Boundary terms in a cluster bound for the Hubbard model on a chain with triangles and five sites per cell at n = 3/2

Spin-½ electrons move on an infinite one-dimensional lattice with sites A, B, C, D and E in each cell. Each cell's bonds, with the far end's cell offset in brackets, are of three types:
  α: A–B, A–E, B–D, D–E
  β: B–E
  γ: C–D, C–A(1)
Coordination numbers are 3 for A, B, D and E, and 2 for C.

  H = −Σ_bonds t T_ij + Σ_sites U d_i,

with T_ij = Σ_σ (c†_iσ c_jσ + h.c.), n_i = n_i↑ + n_i↓ and d_i = n_i↑ n_i↓. Here t = 1 and U = 1. There are n = 3/2 electrons per site, or 15/2 per cell, and e is the ground-state energy per site.

Take the cluster A0 B0 C0 D0 E0, with sites numbered 1 to 5 in that order. Sites are named by position, so B1 is site B of cell 1. Which equalities between the means of equivalent operators raise its lower bound on e most, starting from equal weights?

Bounds are rounded outwards (lower ones down, upper ones up). Gaps and percentages come from the printed numbers.

Averaging a ground state over the lattice's symmetries keeps its energy and gives equivalent terms equal means. The equivalent sites are A ~ D and B ~ E. So if a cluster operator h has the same total coefficient, for each type of term, as one cell of H − μ Σ n_i, then 5e − 7.5μ = ⟨h⟩, which is at least the lowest level λ of h over all sectors of particle number and Sᶻ. Each bound has its own best μ, and a cluster's means refer to a mixture of the lowest states of h with the right density. The cluster has the bonds α 12 15 24 45, β 25, γ 34. Equal weights give
  h = −(T_12 + T_15 + T_24 + T_25 + T_45) − 2 T_34 + (d_1 + d_2 + d_3 + d_4 + d_5) − μ[(n_1 + n_2 + n_3 + n_4 + n_5)],
and e ≥ −0.5003 at μ ≈ 1.93. The largest sector has 100 states. Some of the means that should agree are (uncertified)
  d_1 0.858, d_4 0.288;
  T_12 0.309, T_24 0.763;
  n_1 1.855, n_4 1.107.

Upper bounds come from trial states. Uncorrelated sites, filled at random so as to minimize just the on-site terms, have energy 0.5. A Hartree–Fock state with no appreciable local spins and about equal densities on equivalent sites gives e ≤ −0.3375. Matrix-product states of bond dimension 16, 40 and 100 give e ≤ −0.3412, −0.3454 and −0.3462. A gap is the distance from a lower bound to −0.3462, relative to the energy 0.5 + 0.3462 = 0.8462 gained over the uncorrelated sites.

If operators F and G are equivalent in the lattice, a multiple of F − G may be added to h, and the best one forces ⟨F⟩ = ⟨G⟩. Below, operators are averaged over the permutations generated by (2 5). We write R_kij = c†_k↑ c†_k↓ (c_i↓ c_j↑ + c_j↓ c_i↑) + h.c. For the five types of operator whose means disagree most, among simple ones on up to three orbitals, imposing just the most violated relation gives
  n_1 n_2 n_5 − n_2 n_4 n_5, with mean 2.017: e ≥ −0.4438;
  n_1 n_2 − n_2 n_4, with mean 1.239: e ≥ −0.4413;
  n_1 T_24 − n_4 T_12, with mean 1.004: e ≥ −0.4546;
  n_2 d_1 − n_2 d_4, with mean 0.926: e ≥ −0.4527;
  n_1 − n_4, with mean 0.748: e ≥ −0.4398.
Each step below makes such trials and keeps the best, reoptimizing all coefficients. An arrow is a translation, and ~ another symmetry.
step | F | G | their sites | ⟨F⟩, ⟨G⟩ before | both after | lower bound | its rise as a share of the starting gap
1 | n_1 | n_4 | A0 ~ D0 | 1.855, 1.107 | 1.317 | −0.4398 | 39%
2 | n_2 d_4 | n_2 d_1 | B0 D0 ~ B0 A0 | 0.697, 0.615 | 0.682 | −0.4361 | 2.4%
3 | n_4 T_12 | n_1 T_24 | D0 A0 B0 ~ A0 B0 D0 | 1.109, 1.037 | 1.062 | −0.4347 | 0.9%
4 | R_412 | R_124 | D0 A0 B0 ~ A0 B0 D0 | −0.112, −0.128 | −0.119 | −0.4345 | 0.1%
5 | R_125 | R_425 | A0 B0 E0 ~ D0 B0 E0 | 0.137, 0.128 | 0.132 | −0.4344 | 0.1%
6 | n_1 n_2 n_5 | n_2 n_4 n_5 | A0 B0 E0 ~ B0 D0 E0 | 3.797, 3.784 | 3.796 | −0.4344 | 0%

At step 2 the largest mismatch, 0.093 between n_2 T_15 and n_2 T_45, would have gained 0.0009, against 0.0037 for the one kept. Steps 2, 3, 4, 5 and 6 bring in operators that h did not contain. Rounded to three decimals, the final certificate, at μ = 1.935, adds to h
  1.477(n_1 − n_4) + 0.459(n_2 d_4 − n_2 d_1) + 0.161(n_4 T_12 − n_1 T_24) + 0.146(R_412 − R_124) + 0.047(R_125 − R_425) + 0.021(n_1 n_2 n_5 − n_2 n_4 n_5).
With 0, 1, 2, … electrons the lowest levels are about 0.00, −5.48, −10.60, −13.47, −16.09, −16.60, −16.684, −16.684, −16.684, −15.67, −14.35. The proved minimum gives e ≥ [−16.6844 + 1.935 × 7.5]/5 ≥ −0.4344.

Optimizing the weights of H's terms imposes 3 relations and gives −0.4348. Whole families, with S_i the spin at i, P_ij = c†_i↑ c†_i↓ c_j↓ c_j↑ + h.c., X_ij = Σ_σ (c†_iσ c_jσ + h.c.) n_i,−σ, Y_ij = Σ_σ (c†_iσ c_jσ + h.c.)(n_i,−σ − n_j,−σ)² and S_ij = ½ c†_i σ c_j + h.c. (σ being the Pauli matrices), add to that:
family | more relations | lower bound | share of that gap closed
+ X_ij | 3 | −0.4344 | 0.5%
+ R_kij | 3 | −0.4344 | 0.5%
+ n_i d_j | 3 | −0.4345 | 0.3%
+ S_k·S_ij | 3 | −0.4345 | 0.3%
+ n_k S_i·S_j | 3 | −0.4346 | 0.2%
+ d_k S_i·S_j | 3 | −0.4346 | 0.2%
+ n_i n_j | 1 | −0.4347 | 0.1%
+ d_k T_ij | 3 | −0.4347 | 0.1%
+ S_i·S_j | 1 | −0.4347 | 0.1%
+ d_i d_j | 1 | −0.4347 | 0.1%
+ n_k n_i n_j | 1 | −0.4347 | 0.1%
+ n_k T_ij | 3 | −0.4347 | 0.1%
+ the families on up to two orbitals together | 11 | −0.4344 | 0.5%
+ the families on up to three orbitals together | 30 | −0.4343 | 0.6%
The first eight families' largest mismatches at the optimized weights are X_14 −0.464 against X_41 −0.487; R_125 0.145 against R_425 0.125; n_4 d_2 0.949 against n_1 d_2 0.943; S_1·S_25 −0.095 against S_4·S_25 −0.103; n_2 S_1·S_5 −0.095 against n_2 S_4·S_5 −0.103; d_2 S_1·S_5 −0.047 against d_2 S_4·S_5 −0.052; n_2 n_4 2.249 against n_1 n_2 2.244; d_4 T_25 −0.277 against d_1 T_25 −0.284.
The families Y_ij and P_ij, with two relations in all, gain next to nothing alone and have no row. The last row took 0.1 s from a warm start, and the six chosen relations reach 99.8% of its gain over their starting point.

The gap 0.0881 of the best bound splits among the terms of H by the difference of their uncertified means:
term | coefficient per site | mean in the bound | in the best trial state | part of the gap
d_i on A and D | 0.4 | 0.40883 | 0.41673 | 0.0032
d_i on B and E | 0.4 | 0.76490 | 0.72312 | −0.0167
d_i on C | 0.2 | 0.43613 | 0.48802 | 0.0104
T_ij on α bonds | −0.8 | 0.71318 | 0.76152 | −0.0387
T_ij on β bonds | −0.2 | −0.47772 | −0.54802 | 0.0141
T_ij on γ bonds | −0.4 | 1.28999 | 1.00042 | 0.1158

Result: −0.4343 ≤ e ≤ −0.3462, a gap of 10%. The lower bound comes from adding the families on up to three orbitals together, by a separate certificate that is not shown. The best mean-field energy found, −0.3375, is too high by 0.0087 to 0.0968.